Enclosing the natural occupation numbers of GaH₂⁻

GaH₂⁻ lies in the yz plane, with z pointing from Ga along the bisector of its two equal bonds. It has Ga–H = 1.73 Å and ∠HGaH = 92°. Ĥ is the Coulomb Hamiltonian of 6 electrons (28 more are frozen) in 6 orbitals: 8a₁² 4b₂² 9a₁² of Hartree–Fock (RHF) in aug-cc-pVDZ, and the 3 virtual combinations closest to the STO-3G space. Its rounded integrals define a finite-basis problem, not the continuum one. Energies are in mEh, with totals counted from E(RHF) = −1924.331 Eh. The Fock levels are 8a₁ −331 (59% on Ga), 4b₂ −168 (68% on H), 9a₁ −52 (82% on Ga), 4b₁ 346 (100% on Ga), 5b₂ 562 (69% on Ga) and 10a₁ 660 (59% on Ga). Percentages are uncertified weights of orbitals on sets of like atoms and, below, of vectors in excitations i → a of the RHF determinant (only the largest are listed).

ψ is the lowest of 56 ¹A₁ states (in C₂v), and n₁ ≥ … ≥ n₆ are the eigenvalues of its spin-summed one-electron density matrix. Given sharp floors L under its energy and β under the next level, bound them from the energies E and occupations of trial states φ: configuration interaction truncated by excitation rank. Bounds are rounded outwards. Widths are taken from the printed bounds; other table entries, intermediate steps and diagnostics use unrounded values.

As an exception, sums of occupations come from their rounded bounds. The margin (±) from Weyl's inequality is rounded up.

The second ¹A₁ level (92% 9a₁² → 4b₁²), rounded down, is β = 335. A verified Cholesky factorization of Ĥ − β plus a rank-one term proves that only ψ lies below it (this step needs the whole matrix, and is not timed below). A converged Temple bound gives L ≈ −31.519. By Eckart, the angle between φ and ψ has sin²θ ≤ (E − L)/(β − L). Half of any orbital's occupation is a probability, sin²α, and no measurement separates two states by more than their angle, so α moves by at most θ. By min–max this holds for each n_k.

CISD lies 0.77440 above L, so θ ≤ arcsin √(0.77440/366.519) ≈ 0.04599. Its n₄ = 0.0266 has α = 0.1157, so ψ's lies between 2 sin²(0.1157 − θ) and 2 sin²(0.1157 + θ), in [0.009, 0.052]. Its n₃ = 1.9680 has α = 1.4439, so ψ's lies between 2 sin²(1.4439 − θ) and 2 sin²(1.4439 + θ), in [1.940, 1.987]. Weyl's inequality with the trace distance gives only n₄ = 0.0266 ± 0.0920, which does not even prove it positive. The last column divides by the uncertified true n₄ = 0.0294.
φ | dimension | ms to find φ | E − L | θ ≤ | true θ (uncertified) | n₃ of φ | of ψ | n₄ of φ | of ψ | width/n₄
RHF | 1 | <0.1 | 31.5 | 0.298 | 0.19 | 2 | [1.828, 2] | 0 | [0, 0.172] | 5.9
CISD | 20 | 0.2 | 0.774 | 0.0460 | 0.023 | 1.9680 | [1.940, 1.987] | 0.0266 | [0.009, 0.052] | 1.5
CISDT | 36 | 0.2 | 0.685 | 0.0433 | 0.021 | 1.9680 | [1.942, 1.987] | 0.0267 | [0.010, 0.051] | 1.4
CISDTQ | 52 | 0.3 | 0.00471 | 0.00359 | 0.0014 | 1.9651 | [1.9632, 1.9670] | 0.0293 | [0.0276, 0.0311] | 0.12
CISDTQ5 | 55 | 0.2 | 0.00387 | 0.00325 | 0.0012 | 1.9651 | [1.9634, 1.9669] | 0.0293 | [0.0277, 0.0310] | 0.11

With CISDTQ5's θ ≤ 0.00325:
occupation | φ's natural orbital | in φ | α | in ψ
n₁ | 79% 8a₁ | 1.9832 | 1.4790 | [1.9819, 1.9844]
n₂ | 100% 4b₂ | 1.9779 | 1.4655 | [1.9765, 1.9793]
n₃ | 79% 9a₁ | 1.9651 | 1.4384 | [1.9634, 1.9669]
n₄ | 100% 4b₁ | 0.0293 | 0.1214 | [0.0277, 0.0310]
n₅ | 100% 5b₂ | 0.0236 | 0.1089 | [0.0222, 0.0251]
n₆ | 100% 10a₁ | 0.0209 | 0.1023 | [0.0195, 0.0222]

The weak occupations, from n₄ on, add up to [0.0694, 0.0783], while 6 less the others gives [0.0694, 0.0782]. Between 0.02 and 1.98, a common rule for choosing active orbitals, lie n₂ to n₅, and n₆ remains undecided. Lowering L by 0.1 would widen n₄ to [0.021, 0.038], by 1 to [0.009, 0.060] and by 10 to [0, 0.159].

Varying Ga–H, with new orbitals, CISDTQ5 gives:
Ga–H | E − L | β − L | θ ≤ | n₃ of φ | of ψ | n₄ of φ | of ψ
1.50 Å | 0.00213 | 354 | 0.00246 | 1.9713 (9a₁) | [1.9701, 1.9725] | 0.0256 (4b₁) | [0.0244, 0.0268]
1.73 Å | 0.00387 | 367 | 0.00325 | 1.9651 (9a₁) | [1.9634, 1.9669] | 0.0293 (4b₁) | [0.0277, 0.0310]
2.00 Å | 0.00610 | 364 | 0.00410 | 1.9563 (9a₁) | [1.9538, 1.9587] | 0.0336 (4b₁) | [0.0314, 0.0357]
2.30 Å | 0.00693 | 295 | 0.00485 | 1.9464 (9a₁) | [1.9432, 1.9495] | 0.0386 (5b₂) | [0.0360, 0.0414]
2.80 Å | 0.00392 | 213 | 0.00430 | 1.9342 (8a₁) | [1.9311, 1.9373] | 0.0443 (5b₂) | [0.0417, 0.0469]

So n₄ rises at each step from 1.50 Å to 2.80 Å.